Stretching zero-point energy of FOCl

Consider the 2 bonds of FOCl, leaving out all other motion: 1 is O–F (1.441 Å, a = 2.09 Å⁻¹); 2 is O–Cl (1.678 Å, a = 1.78 Å⁻¹). With Δrᵢ a bond's extension and aᵢ its Morse parameter, let xᵢ = aᵢΔrᵢ ∈ ℝ, pᵢ = −i∂/∂xᵢ and yᵢ = 1 − exp(−xᵢ). Wilson's kinetic matrix and B3LYP/def2-TZVPP force constants, rounded and without couplings under 0.4%, give symmetric matrices g and f. In cm⁻¹, H = p·gp + y·fy, with

p·gp = 8.48p₁² + 4.87p₂² − 2.3p₁p₂,
y·fy = 22300y₁² + 26300y₂² + 13000y₁y₂.

Bound its lowest eigenvalue E. All claims are about this model, not about experiment.

Bounds, including any figure marked "at least" or "at most", are rounded outwards (lower ones down, upper ones up); within lower bounds, ε and d·η/2 are rounded up, and the bonds' energies down, while the full N is shrunk slightly. The percentages below come from the printed numbers.

Uncoupled, each bond would be a Morse oscillator with energy √(gᵢᵢfᵢᵢ) − gᵢᵢ/4, in all 432.741 + 356.667 = 789.408. Since |2gᵢⱼpᵢpⱼ| ≤ ε(gᵢᵢpᵢ² + gⱼⱼpⱼ²) for ε = |gᵢⱼ|/√(gᵢᵢgⱼⱼ), and likewise for f, paying for the cross terms leaves the shares (0.821, 0.821) of the gᵢᵢ and (0.731, 0.731) of the fᵢᵢ. So E ≥ 335.14 + 276.25 = 611.39, and with one quantum in bond 2 the next level is at least 1157.89.

Completing a square with any vector field F(x) gives p·gp ≥ div F − F·g⁻¹F. Take F = N(y − η) for a matrix N with diagonal d, so that div F = Σdᵢ(1 − yᵢ), and put η = f⁻¹d/2. What remains is a quadratic form, and

E ≥ tr N − d·η/2 whenever f − Nᵀg⁻¹N ⪰ 0.

For N = diag(405.6, 330.8) that matrix has the pivots 2260, 0.0925, and E ≥ 736.4 − 2.31. The choice N = √(gf) makes the matrix vanish. Its trace is half the sum of the harmonic frequencies 687.7, 857.9, which before their rounding is at least 772.808. It has d = (425.89, 346.92) and η = (0.00822, 0.00456), whose unrounded values give d·η/2 ≤ 2.542. A rounded version that passes the test exactly is N = [425.88, 32.19; 7.78, 346.92], which gives 770.258.

From above, take the product of exp(−bᵢ(1 − mᵢ)xᵢ + bᵢyᵢ), with b = (51.28, 73.49) and means ⟨y⟩ = m = (0.00837, 0.00474). Its energy is 393.71 (kinetic) + 393.70 (variances) + 2.67 (m·fm). Ritz's method multiplies it by polynomials in y. Each distance below is to the best opposite bound, 770.33720 or 770.33757, relative to the anharmonic correction 2.542.

method | bound | distance | time
N diagonal | ≥ 734.09 | 1430% | 20 ms
N full (4 entries) | ≥ 770.266 | 2.8% | 2 ms
degree 0 (1 function) | ≤ 790.1 | 777% | 10 ms
degree 2 (6 functions) | ≤ 770.96 | 25% | 10 ms
degree 4 (15 functions) | ≤ 770.362 | 0.98% | 10 ms
degree 6 (28 functions) | ≤ 770.3384 | 0.047% | 10 ms
degree 8 (45 functions) | ≤ 770.33757 | 0.015% | 20 ms

Temple's inequality, with the variance 0.1409 at degree 8 and the next level's bound 1157.89, gives E ≥ 770.33720. That beats the full N. So 770.33720 ≤ E ≤ 770.33757 for FOCl, and the uncoupled value is too high by at least 19.

Relative to the diagonal, bonds 1 and 2 are coupled by −0.179 in g and 0.268 in f, and their y's have correlation −0.222 in the Ritz state. Ignoring it costs at most 37 from below (N diagonal) and at most 20 from above (a product).

Gaps and ratios use the printed bounds unless stated. Intermediate decimals and uncertified values are each rounded from full precision. The final lower bound is from Temple's inequality. The rounded N that is printed proves less.